Diamagnetism and the Landau bound combined

(a) A particle in the plane has H = Π² + V, where Π = p − A and ħ = 2m = 1. The field curl A is B = 3r² + 1, and V = 3r² − r/2. Enclose its lowest energy E₀ over all angular momenta.
(b) As in (a), with V = 3r² − r.
(c) As in (a), with V = 3r² − 4r.

Bounds are rounded outwards (lower ones down, upper ones up). Gaps and percentages come from the rounded numbers as printed.

(a) As [Π₁, Π₂] = iB, Π² − B is a square. By the diamagnetic inequality also Π² ≥ div W − W² for any radial field W, with div W = W′ + W/r. Mixing them in shares θ and 1 − θ gives H ≥ U = V + θB + (1 − θ)(div W − W²).

θ = 1 has U = 6r² − r/2 + 1, and
  U − 95/96 = 6r² − r/2 + 1/96 = 6(r − 1/24)² ≥ 0
so E₀ ≥ 95/96 > 0.989.

θ = 0 with W = 5r/3 has
  U = 3r² − r/2 + (10/3 − 25r²/9) = 2r²/9 − r/2 + 10/3
  U − 293/96 = 2r²/9 − r/2 + 9/32 = (2/9)(r − 9/8)² ≥ 0
so E₀ ≥ 293/96 > 3.052.

θ = 1/3 with W = 7r/3 has
  U = 3r² − r/2 + (1/3)(3r² + 1) + (2/3)(14/3 − 49r²/9) = 10r²/27 − r/2 + 31/9
  U − 13/4 = 10r²/27 − r/2 + 7/36 = (9/28)(r − 7/9)² + 37r²/756 ≥ 0
so E₀ ≥ 13/4 = 3.25.

Upper bound. Take A azimuthal, of size 3r³/4 + r/2. Radial states see the potential 9r⁶/16 + 3r⁴/4 + 13r²/4 − r/2. The state ψ = e^(−a²r²/2) has ⟨rⁿ⁺²⟩/⟨rⁿ⟩ = (n + 2)/(2a²) and ⟨r⟩ = √π/(2a), and kinetic energy a². So ⟨H⟩ = a² + 27/(8a⁶) + 3/(2a⁴) + 13/(4a²) − √π/(4a), which has a minimum near a = 1.56, and a = 3/2 gives E₀ ≤ 9/4 + 8/27 + 8/27 + 13/9 − √π/6 = 463/108 − √π/6 < 3.992.

So 3.250 ≤ E₀ ≤ 3.992, a gap of 25% of ⟨Π²⟩ (2.95). Numerically (uncertified) E₀ ≈ 3.9370. On the same scale the lower bounds 0.989, 3.052 and 3.250 miss it by 100%, 30% and 23%, and the upper by 1.9%.

(b) θ = 1 has U = 6r² − r + 1, and
  U − 23/24 = 6r² − r + 1/24 = 6(r − 1/12)² ≥ 0
so E₀ ≥ 23/24 > 0.95.

θ = 0 with W = 3r/2 has
  U = 3r² − r + (3 − 9r²/4) = 3r²/4 − r + 3
  U − 8/3 = 3r²/4 − r + 1/3 = (3/4)(r − 2/3)² ≥ 0
so E₀ ≥ 8/3 > 2.66.

θ = 1/3 with W = 9r/4 has
  U = 3r² − r + (1/3)(3r² + 1) + (2/3)(9/2 − 81r²/16) = 5r²/8 − r + 10/3
  U − 44/15 = 5r²/8 − r + 2/5 = (5/8)(r − 4/5)² ≥ 0
so E₀ ≥ 44/15 > 2.93.

Upper bound. Take A azimuthal, of size 3r³/4 + r/2. Radial states see the potential 9r⁶/16 + 3r⁴/4 + 13r²/4 − r. The state ψ = e^(−a²r²/2) has ⟨rⁿ⁺²⟩/⟨rⁿ⟩ = (n + 2)/(2a²) and ⟨r⟩ = √π/(2a), and kinetic energy a². So ⟨H⟩ = a² + 27/(8a⁶) + 3/(2a⁴) + 13/(4a²) − √π/(2a), which has a minimum near a = 1.54, and a = 3/2 gives E₀ ≤ 9/4 + 8/27 + 8/27 + 13/9 − √π/3 = 463/108 − √π/3 < 3.70.

So 2.93 ≤ E₀ ≤ 3.70, a gap of 26% of ⟨Π²⟩ (2.93). Numerically (uncertified) E₀ ≈ 3.644. On the same scale the lower bounds 0.95, 2.66 and 2.93 miss it by 92%, 34% and 24%, and the upper by 1.9%.

(c) θ = 1 has U = 6r² − 4r + 1, and
  U − 1/3 = 6r² − 4r + 2/3 = 6(r − 1/3)² ≥ 0
so E₀ ≥ 1/3 > 0.33.

θ = 0 with W = r has
  U = 3r² − 4r + (2 − r²) = 2r² − 4r + 2
  U = 2(r − 1)² ≥ 0
so E₀ ≥ 0.

θ = 2/3 with W = 2r has
  U = 3r² − 4r + (2/3)(3r² + 1) + (1/3)(4 − 4r²) = 11r²/3 − 4r + 2
  U − 10/11 = 11r²/3 − 4r + 12/11 = (11/3)(r − 6/11)² ≥ 0
so E₀ ≥ 10/11 > 0.90.

Upper bound. Take A azimuthal, of size 3r³/4 + r/2. Radial states see the potential 9r⁶/16 + 3r⁴/4 + 13r²/4 − 4r. The state ψ = e^(−a²r²/2) has ⟨rⁿ⁺²⟩/⟨rⁿ⟩ = (n + 2)/(2a²) and ⟨r⟩ = √π/(2a), and kinetic energy a². So ⟨H⟩ = a² + 27/(8a⁶) + 3/(2a⁴) + 13/(4a²) − 2√π/a, which has a minimum near a = 1.45, and a = 3/2 gives E₀ ≤ 9/4 + 8/27 + 8/27 + 13/9 − 4√π/3 = 463/108 − 4√π/3 < 1.93.

So 0.90 ≤ E₀ ≤ 1.93, a gap of 36% of ⟨Π²⟩ (2.84). Numerically (uncertified) E₀ ≈ 1.796. On the same scale the lower bounds 0.33, 0.00 and 0.90 miss it by 52%, 63% and 32%, and the upper by 4.7%.